Local-energy lower bounds in the singlet M = 0⁺ sector of charges −1, −1, +3 with masses 1, 1, 3 in a plane

Particles 1, 2 and 3 have charges −1, −1, +3 and masses 1, 1, 3, and move in a continuous plane, with 1/r potentials. The first two are identical, with spin ½. With ħ = 1,
H = p₁²/2 + p₂²/2 + p₃²/6 − 3/r₁ − 3/r₂ + 1/r₁₂,
where r₁ and r₂ are measured from particle 3 and p₃ = −p₁ − p₂.
The singlet M = 0⁺ sector has angular momentum 0, even parity under reflection and symmetry in the positions of 1 and 2. Its continuum starts at E∞ = −13.5, the 1s energy of the pair (1, 3), whose reduced mass is 0.75. Bound the bottom E₁ of its spectrum from below without knowing any higher level, with gaps relative to the binding energy B = E∞ − E₁.

Bounds and the final range are rounded outwards (lower ends down, upper ends up). Gaps come from the printed numbers.

Barta's inequality. Take φ = exp(−S), which needn't be normalizable. Writing ψ = φf gives ⟨H⟩ = ∫ |φ|² Σᵢ|∇ᵢf|²/(2mᵢ) + ⟨Hφ/φ⟩, so E₁ is at least the infimum of the local energy Hφ/φ = V + Σᵢ(ΔᵢS − |∇ᵢS|²)/(2mᵢ). The poles of the potential V cancel if S's slope in each distance is exactly that pair's reduced mass times its attraction, divided by ½ (in a plane), here 0.75 × 3/0.5 and −0.5 × 1/0.5. That gives S₀ = 4.5r₁ + 4.5r₂ − r₁₂ and, with θᵢ the angle at particle i,
Hφ/φ = −28 + 4.5 cos θ₁ + 4.5 cos θ₂ − 6.75 cos θ₃.
This is least on a straight line, since a stationary triangle would need all three cosines' coefficients to share a strict sign. With particle 1, 2 or 3 in the middle it is −34.75, −34.75 or −12.25, so E₁ ≥ −34.75. Dropping the repulsion and p₃² gives −36, which is worse. From above, 145 Hylleraas terms give E₁ ≤ −22.190, which sets the scale B ≈ 8.690.

Cubic corrections. Take S = S₀ + P/(ℓ² + r₁² + r₂²) with ℓ = 0.4, where the cubic P leaves those slopes unchanged wherever two particles meet. Hφ/φ is concave in P, so the best P solves a convex problem. Its terms were dropped one at a time, always the one least missed on a sample of triangles. The table admits them in the reverse order, and gives the best bound so far:
term added | E₁ ≥ | gap/B
r₁₂² | −34.75 | 1.4
(r₁³ + r₂³) | −29.64 | 0.86
(r₁ + r₂)(r₁r₂ − r₁₂²) | −27.79 | 0.64
[r₁r₂(r₁ + r₂ − r₁₂) + r₁₂(r₁² + r₂²)/2] | −27.61 | 0.62
r₁₂³ | −26.68 | 0.52
(r₁² + r₂²) | −26.53 | 0.50
With all the terms, ℓ = 0.04 gives −30.34, ℓ = 0.1 gives −28.71 and ℓ = 0.9 gives −27.1.

Certificates. Clearing denominators turns Hφ/φ − E into a polynomial of degree 11, and its Bernstein coefficients are checked to be nonnegative on boxes of size and shape that cover all triangles, however large. With P's coefficients rounded, which can cost a little,
P = 0.48r₁₂² − 1.5(r₁³ + r₂³) proves E₁ ≥ −29.76;
P = 0.45r₁₂² − 0.85(r₁³ + r₂³) − 0.22(r₁ + r₂)(r₁r₂ − r₁₂²) proves E₁ ≥ −27.84;
P = 0.13(r₁² + r₂²) + 0.39r₁₂² − 1.4(r₁³ + r₂³) − 0.46r₁₂³ − 0.77(r₁ + r₂)(r₁r₂ − r₁₂²) + [r₁r₂(r₁ + r₂ − r₁₂) + r₁₂(r₁² + r₂²)/2] proves E₁ ≥ −26.65. On a few triangles, the local energy of S₀ compares as follows with that for the last P, whose three parts use the unrounded slopes:
r₁, r₂, r₁₂ | Hφ/φ for S₀ | S's three slopes | V | terms linear in S | quadratic term | Hφ/φ
0.1, 0.2, 0.1 | −34.8 | 4.49, 4.07, −0.450 | −35.0 | 40.0 | −31.0 | −26.0
0.1, 0.2, 0.3 | −12.3 | 4.52, 4.11, 0.207 | −41.7 | 42.1 | −20.5 | −20.1
0.1, 0.5, 0.4 | −34.8 | 4.56, 3.03, 0.288 | −33.50 | 35.26 | −24.22 | −22.46
0.1, 0.5, 0.6 | −12.3 | 4.61, 2.92, 0.442 | −34.3 | 34.1 | −18.9 | −19.1
0.2, 0.3, 0.4 | −19.3 | 4.21, 3.65, 0.394 | −22.50 | 18.64 | −21.97 | −25.83
0.6, 0.8, 1 | −21.7 | 3.88, 3.11, 0.359 | −7.8 | 4.9 | −18.3 | −21.2

What holds the cubic bound down at ℓ = 0.4. The dual optimum (uncertified) is a distribution over the triangles where Hφ/φ is least, here with r₁ ≤ r₂. Each row merges nearby triangles and shows the heaviest:
weight | r₁, r₂, r₁₂
42% | 0.258, 0.259, 0.444
28% | ≈ 0, 0.215, 0.215 (flat)
20% | infinitely large, as 0.53 : 1.00 : 0.47 (flat)
10% | 0.125, 0.125, ≈ 0 (flat)
< 1% | all others

Higher degrees. Take S = S₀ + P/(ℓ² + r₁² + r₂²)ⁿ, with P of degree 2n + 1 and ℓ from a coarse scan:
n | coefficients | ℓ | E₁ ≥ | gap/B | seconds
1 | 6 | 0.4 | −26.53 | 0.50 | 0.4
2 | 23 | 0.4 | −23.05 | 0.099 | 0.8
3 | 55 | 0.2 | −22.402 | 0.024 | 9
4 | 106 | 0.1 | −22.301 | 0.013 | 40
So −22.301 ≤ E₁ ≤ −22.190. The binding energy lies between 8.690 and 8.801.